The transverse-field Ising model on an 8-site fragment of the face-centred cubic lattice, at Γ = 0.5

With Pauli matrices on 8 sites, H = C − Γ Σ Xᵢ and C = Σ J ZᵢZⱼ over 11 bonds:
J = 2 on 1–3, 1–4, 2–5, 5–7, 5–8, 7–8
J = 1 on 3–4, 3–6, 5–6, 6–7, 6–8
Bound the lowest energy E₀.

Bounds are rounded outwards (lower ones down, upper ones up), and the values g(b) are rounded down before they are summed. Errors come from the printed bounds.

C is least, −9, in 6 configurations, such as {1,5,6} down, which frustrates 3–4, 5–6, 7–8. So −9 − 8×0.5 = −13 ≤ E₀ ≤ −9. Give each site half of its bonds' energy, of size at most ½Σ|J|. Xᵢ anticommutes with that, so E₀ ≥ −√(0.5² + 1²) − √(0.5² + 1.5²) − 3×√(0.5² + 2²) − 2×√(0.5² + 2.5²) − √(0.5² + 3.5²) ≥ −17.519. That ignores frustration. Sharing out only 0.15C, and bounding the rest by C's minimum, E₀ ≥ −0.85×9 − √(0.5² + 0.15²) − √(0.5² + 0.225²) − 3×√(0.5² + 0.3²) − 2×√(0.5² + 0.375²) − √(0.5² + 0.525²) ≥ −12.445.

No off-diagonal element is positive, so E₀ ≥ min Hψ/ψ over configurations, for any ψ > 0 (Barta). Take ψ = r^(C/2) with r = 0.68. If flipping site i raises C by 2bᵢ, then Hψ/ψ = Σ g(bᵢ) with g(b) = −b/2 − 0.5×0.68ᵇ, which is at least −3.534 at b = 7, −2.573 at 5, −2.107 at 4, −1.658 at 3, −1.232 at 2, −0.84 at 1, −0.5 at 0, −0.236 at −1, −0.082 at −2, −0.091 at −3, −0.339 at −4, −0.939 at −5, −3.938 at −7. The worst configuration at each value of C:
C | configurations | down spins of the worst | Hψ/ψ
−9 | 6 | {1,5,6} | g(5) + g(4) + 3g(2) + 3g(1) ≥ −10.896
−7 | 24 | {3,4,5} | g(7) + g(4) + 2g(2) + g(1) + g(0) + 2g(−1) ≥ −9.917
−5 | 36 | {1,5} | g(7) + g(4) + g(2) + g(1) + g(0) + 2g(−1) + g(−2) ≥ −8.767
−3 | 38 | {1,2,6} | 2g(4) + 2g(2) + g(1) + g(−1) + 2g(−3) ≥ −7.936
−1 | 42 | {5,6} | g(5) + 2g(2) + 2g(1) + g(−2) + g(−3) + g(−4) ≥ −7.229
1 | 30 | {1,6} | 2g(4) + g(2) + g(1) + g(−2) + 2g(−3) + g(−5) ≥ −7.489
3 | 20 | {2,3,4} | g(4) + 2g(2) + g(1) + g(−2) + g(−3) + 2g(−5) ≥ −7.462
5 | 24 | {1,2} | g(4) + g(2) + g(1) + g(0) + g(−3) + g(−4) + 2g(−5) ≥ −6.987
7 | 14 | {3,4} | g(4) + g(2) + g(1) + 2g(−2) + 2g(−5) + g(−7) ≥ −10.159
9 | 8 | {1} | g(4) + g(1) + g(0) + g(−2) + g(−4) + 2g(−5) + g(−7) ≥ −9.684
11 | 8 | {4} | g(3) + g(0) + 2g(−2) + g(−4) + 2g(−5) + g(−7) ≥ −8.477
13 | 2 | {2} | g(2) + 2g(−3) + 3g(−4) + 2g(−5) ≥ −4.309
15 | 2 | {1,3,4} | 3g(−2) + g(−3) + g(−4) + 2g(−5) + g(−7) ≥ −6.492
17 | 2 | {} | g(−2) + g(−3) + 3g(−4) + 2g(−5) + g(−7) ≥ −7.006
So Barta's bound is E₀ ≥ −10.896.

The eigenvector certifies −9.74513 ≤ E₀ ≤ −9.74512. It has mean X ≈ 0.39, and weight ≈ 0.74 on the 6 minima of C. Optimized Barta and Rayleigh bounds, with sizes counted after symmetry, and errors from that upper end relative to the 0.74512 that it gains below −9:
  log ψ ∝ C (1 parameter): −10.869 (151%) and −9.491 (34%)
  a weight per bond (9 parameters): −10.255 (68%) and −9.651 (13%)
  + ZᵢZⱼ at distance 2 (15 parameters, 0.1 s): −10.036 (39%) and −9.724 (2.8%)
  + all ZᵢZⱼ (22 parameters): −9.999 (34%) and −9.733 (1.6%)
  + any function of each bᵢ (29 parameters, 0.1 s): −9.798 (7.1%) and −9.7408 (0.58%)
Minimizing ⟨H⟩ subject only to ⟨O†O⟩ ≥ 0 needs no enumeration. It gives −10.160 (56%; 73 moments) with O spanned by 1 and single Paulis, −10.029 (38%; 143 moments) with bond ZZ too and −9.7480 (0.39%; 739 moments, 0.3 s) with all bond strings.

The two simple lower bounds at other fields, each retuned, with wC shared out among the sites and the rest bounded by C's minimum:
Γ | w | anticommutation ≥ | r | Barta ≥ | E₀ ≤
0.25 | 0.05 | −10.74 | 0.602 | −9.78 | −9.18
1 | 0.3 | −15.89 | 0.755 | −13.55 | −11.99
3 | 0.85 | −29.66 | 0.874 | −27.03 | −25.86
10 | 1 | −81.97 | 0.9538 | −81.16 | −80.66